Where the heavier nuclei go in LiH₄⁶⁺ as a piece of the face-centred cubic lattice

Sites 1–5 are fixed at (0,1,0), (0,1,2), (1,0,0), (1,1,1) and (2,2,1), in units of 1.1/√2. Arrangement I has Li on 1; II has Li on 2; III has Li on 3; IV has Li on 4; V has Li on 5. The other sites hold protons. An electron in ℝ³ has H = −½Δ − Σ Zᵢ/rᵢ in atomic units, Zᵢ being the 5 charges and rᵢ its distances to them. How do I, II, III, IV and V rank by the ground energy E, and by E + U with the nuclear repulsion U?

Bounds are rounded outwards (lower ones down, upper ones up). Differences and the percentage come from the printed bounds.

First, each one's point group, its repulsion, and the upper bound from an atomic orbital exp(−Zᵢrᵢ) on the best site:
I (C₁): U = 9/1.1 + 3/√2.42 + 6/√3.63 is in [13.25947, 13.25948]. Site 1 feels the potential 2/1.1 + 1/1.56 + 1/1.91 ≈ 2.98, and gives E ≤ −7.47.
II (C₁): U = 7/1.1 + 3/√2.42 + 8/√3.63 is in [12.49102, 12.49103]. Site 2 feels the potential 1/1.1 + 1/1.56 + 2/1.91 ≈ 2.60, and gives E ≤ −7.09.
III (C₁): U = 9/1.1 + 1/√2.42 + 8/√3.63 is in [13.02355, 13.02356]. Site 3 feels the potential 2/1.1 + 2/1.91 ≈ 2.87, and gives E ≤ −7.35.
IV (C₁): U = 13/1.1 + 1/√2.42 + 4/√3.63 is in [14.56046, 14.56047]. Site 4 feels the potential 4/1.1 ≈ 3.64, and gives E ≤ −8.11.
V (C₁): U = 7/1.1 + 1/√2.42 + 10/√3.63 is in [12.25509, 12.25510]. Site 5 feels the potential 1/1.1 + 3/1.91 ≈ 2.48, and gives E ≤ −6.97.

By Lieb's monotonicity theorem, E can't fall if none of the 10 distances shrinks. No matching of equal nuclei does that for any two of I, II, III, IV and V.

Write E = −k²/2. Relative to −½Δ + k²/2, each k/rᵢ has the eigenvalue 1/n on the nth shell of Sturmians (hydrogen orbitals with exponent k) about its site. Raising these to 1/(N+1) past shell N can only strengthen the attraction, and dropping them only weaken it, so finite matrices enclose E (Birman–Schwinger). The table has these enclosures, and how many of the 10 pairs they order.
N | I | II | III | IV | V | by E | by E+U | time
2 | [−9.49, −5.54] | [−9.44, −5.17] | [−9.48, −5.48] | [−9.56, −5.94] | [−9.44, −5.08] | 0 | 0 | 0.2 s
4 | [−7.98, −6.96] | [−7.71, −6.48] | [−7.92, −6.78] | [−8.40, −7.75] | [−7.64, −6.31] | 2 | 2 | 0.3 s
6 | [−7.72, −7.36] | [−7.38, −6.92] | [−7.63, −7.22] | [−8.24, −8.00] | [−7.28, −6.78] | 5 | 5 | 0.9 s
9 | [−7.63, −7.49] | [−7.26, −7.09] | [−7.53, −7.37] | [−8.179, −8.094] | [−7.15, −6.95] | 8 | 8 | 8.9 s

N = 9 leaves open I/III, II/V in E, and I/III, II/V in E + U. The ground state is invariant under its point group, and the same shells give a floor ρ under the second invariant level. So an invariant Gaussian trial function with variance σ² has Temple's E ≥ ⟨H⟩ − σ²/(ρ − ⟨H⟩).
I: 565 functions (21 s) give E ≤ ⟨H⟩ ≤ −7.577752 and σ² ≤ 0.000454; with ρ = −4.87, E(I) ≥ −7.577752 − 0.000454/2.707752 ≥ −7.57792.
II: 565 functions (22 s) give E ≤ ⟨H⟩ ≤ −7.192015 and σ² ≤ 0.000416; with ρ = −4.99, E(II) ≥ −7.192015 − 0.000416/2.202015 ≥ −7.19221.
III: 565 functions (16 s) give E ≤ ⟨H⟩ ≤ −7.466880 and σ² ≤ 0.000435; with ρ = −4.91, E(III) ≥ −7.466880 − 0.000435/2.55688 ≥ −7.46706.
V: 565 functions (17 s) give E ≤ ⟨H⟩ ≤ −7.068860 and σ² ≤ 0.000422; with ρ = −4.99, E(V) ≥ −7.068860 − 0.000422/2.07886 ≥ −7.06907.

With the best bounds above, the differences in E are I − IV in [0.532, 0.602], III − I in [0.11069, 0.11104], II − III in [0.27467, 0.27505] and V − II in [0.12294, 0.12335]. So IV < I < III < II < V. The widest enclosure is 6.6% of the least difference between IV and V, 1.04093. The differences in E + U are II − V in [0.11257, 0.11300], III − II in [0.25747, 0.25787], I − III in [0.12487, 0.12524] and IV − I in [0.699, 0.769]. So V < II < III < I < IV.